Local energies for atoms coupled to cavities on a graph of eight sites and 13 bonds

The bonds ⟨ij⟩ are 1–2, 1–3, 1–4, 2–3, 2–5, 3–6, 4–5, 4–6, 4–7, 5–6, 5–7, 6–7, 7–8. N bosonic excitations hop by −Σ t(bᵢ†bⱼ + bⱼ†bᵢ). On site 8 a two-level atom holds at most one, at energy δ, and elsewhere a cavity holds any number, at energy 0. Enclose the lowest eigenvalue E₀ for
  (a) N = 2; t = 2 on 1–2, 1–3, 2–3, 4–5, 4–6, 5–6 and 1 elsewhere; δ = 0
  (b) N = 2; t = 1; δ = −4

Bounds are rounded outwards (lower ones down, upper ones up). Percentages come from the rounded numbers as printed.

(a) Use the symmetric wavefunction ψ of the N positions, labelled by the sites' occupations. A hop from a site with n bosons then carries a factor n. No off-diagonal element is positive, so by Perron–Frobenius some ground state is nonnegative and has every symmetry. Up to the site permutations (1 2 3)(4 5 6) and (1 2)(4 5), the amplitudes (with their weights) are ψ₁ on 20000000 (3), ψ₂ on 11000000 (6), ψ₃ on 10010000 (6), ψ₄ on 10001000 (12), ψ₅ on 10000010 (6), ψ₆ on 10000001 (6), ψ₇ on 00020000 (3), ψ₈ on 00011000 (6), ψ₉ on 00010010 (6), ψ₁₀ on 00010001 (6), ψ₁₁ on 00000020 (1), ψ₁₂ on 00000011 (2). The weight w counts the configurations that share an amplitude, times N!/Π nᵢ!. H is symmetric for the squared norm Σ wψ², and ⟨H⟩ = Σ wψ(Hψ)/Σ wψ². On the amplitudes, H acts as
  (Hψ)₁ = −8ψ₂ − 2ψ₃
  (Hψ)₂ = −4ψ₁ − 4ψ₂ − 2ψ₄
  (Hψ)₃ = −ψ₁ − 8ψ₄ − ψ₅ − ψ₇
  (Hψ)₄ = −ψ₂ − 4ψ₃ − 4ψ₄ − ψ₅ − ψ₈
  (Hψ)₅ = −ψ₃ − 2ψ₄ − 4ψ₅ − ψ₆ − ψ₉
  (Hψ)₆ = −ψ₅ − 4ψ₆ − ψ₁₀
  (Hψ)₇ = −2ψ₃ − 8ψ₈ − 2ψ₉
  (Hψ)₈ = −2ψ₄ − 4ψ₇ − 4ψ₈ − 2ψ₉
  (Hψ)₉ = −ψ₅ − ψ₇ − 2ψ₈ − 4ψ₉ − ψ₁₀ − ψ₁₁
  (Hψ)₁₀ = −ψ₆ − ψ₉ − 4ψ₁₀ − ψ₁₂
  (Hψ)₁₁ = −6ψ₉ − 2ψ₁₂
  (Hψ)₁₂ = −3ψ₁₀ − ψ₁₁
The row sums are −10, −10, −11, −11, −9, −6, −12, −12, −10, −7, −8, −4, so E₀ ≥ −12 (Gershgorin).

For any positive ψ, the lowest level is a weighted average of the entry-by-entry ratios Hψ/ψ, as the overlap of ψ with that nonnegative ground state shows. So the least ratio is a lower bound (Barta), while ⟨H⟩ is an upper bound. ψ = (2, 2, 3, 3, 2, 1, 4, 4, 3, 1, 2, 1) gives Hψ = (−22, −22, −32, −32, −21, −7, −44, −44, −29, −9, −20, −5), with ratios of about −11, −11, −10.67, −10.67, −10.5, −7, −11, −11, −9.67, −9, −10, −5. The least gives E₀ ≥ −11, and ⟨H⟩ = (−132 − 264 − 576 − 1152 − 252 − 42 − 528 − 1056 − 522 − 54 − 40 − 10)/(12 + 24 + 54 + 108 + 24 + 6 + 48 + 96 + 54 + 6 + 4 + 2) = −2314/219 ≤ −10.5662.

ψ = (11, 11, 15, 15, 9, 2, 20, 20, 12, 3, 8, 2) gives Hψ = (−118, −118, −160, −160, −95, −20, −214, −214, −128, −28, −76, −17), with ratios of about −10.73, −10.73, −10.67, −10.67, −10.56, −10, −10.7, −10.7, −10.67, −9.33, −9.5, −8.5. The least gives E₀ ≥ −118/11 ≥ −10.7273, and ⟨H⟩ = (−3894 − 7788 − 14400 − 28800 − 5130 − 240 − 12840 − 25680 − 9216 − 504 − 608 − 68)/(363 + 726 + 1350 + 2700 + 486 + 24 + 1200 + 2400 + 864 + 54 + 64 + 8) ≤ −10.6619.

Hence −10.7273 ≤ E₀ ≤ −10.6619, a gap of 0.61% of the trial energy's depth below the best unsymmetrized configuration (at 0). Numerically (uncertified) E₀ ≈ −10.6662, so the lower bound has 93% of the slack.

(b) Now
  (Hψ)₁ = −4ψ₂ − 2ψ₃
  (Hψ)₂ = −2ψ₁ − 2ψ₂ − 2ψ₄
  (Hψ)₃ = −ψ₁ − 4ψ₄ − ψ₅ − ψ₇
  (Hψ)₄ = −ψ₂ − 2ψ₃ − 2ψ₄ − ψ₅ − ψ₈
  (Hψ)₅ = −ψ₃ − 2ψ₄ − 2ψ₅ − ψ₆ − ψ₉
  (Hψ)₆ = −ψ₅ − 6ψ₆ − ψ₁₀
  (Hψ)₇ = −2ψ₃ − 4ψ₈ − 2ψ₉
  (Hψ)₈ = −2ψ₄ − 2ψ₇ − 2ψ₈ − 2ψ₉
  (Hψ)₉ = −ψ₅ − ψ₇ − 2ψ₈ − 2ψ₉ − ψ₁₀ − ψ₁₁
  (Hψ)₁₀ = −ψ₆ − ψ₉ − 6ψ₁₀ − ψ₁₂
  (Hψ)₁₁ = −6ψ₉ − 2ψ₁₂
  (Hψ)₁₂ = −3ψ₁₀ − ψ₁₁ − 4ψ₁₂
The row sums are −6, −6, −7, −7, −7, −8, −8, −8, −8, −9, −8, −8, so E₀ ≥ −9.

ψ = (1, 1, 2, 2, 3, 4, 3, 3, 4, 6, 5, 6) gives Hψ = (−8, −8, −15, −15, −20, −33, −24, −24, −31, −50, −36, −47), with ratios of about −8, −8, −7.5, −7.5, −6.67, −8.25, −8, −8, −7.75, −8.33, −7.2, −7.83. The least gives E₀ ≥ −25/3 ≥ −8.3334, and ⟨H⟩ = (−24 − 48 − 180 − 360 − 360 − 792 − 216 − 432 − 744 − 1800 − 180 − 564)/(3 + 6 + 24 + 48 + 54 + 96 + 27 + 54 + 96 + 216 + 25 + 72) = −5700/721 ≤ −7.9056.

ψ = (2, 2, 4, 4, 6, 13, 7, 7, 10, 20, 12, 18) gives Hψ = (−16, −16, −31, −31, −47, −104, −56, −56, −79, −161, −96, −144), with ratios of about −8, −8, −7.75, −7.75, −7.83, −8, −8, −8, −7.9, −8.05, −8, −8. The least gives E₀ ≥ −8.05, and ⟨H⟩ = (−96 − 192 − 744 − 1488 − 1692 − 8112 − 1176 − 2352 − 4740 − 19320 − 1152 − 5184)/(12 + 24 + 96 + 192 + 216 + 1014 + 147 + 294 + 600 + 2400 + 144 + 648) ≤ −7.9917.

Hence −8.05 ≤ E₀ ≤ −7.9917, a gap of 1.5% of the trial energy's depth below the best unsymmetrized configuration (at −4). Numerically E₀ ≈ −7.9950, so the lower bound has 94% of the slack.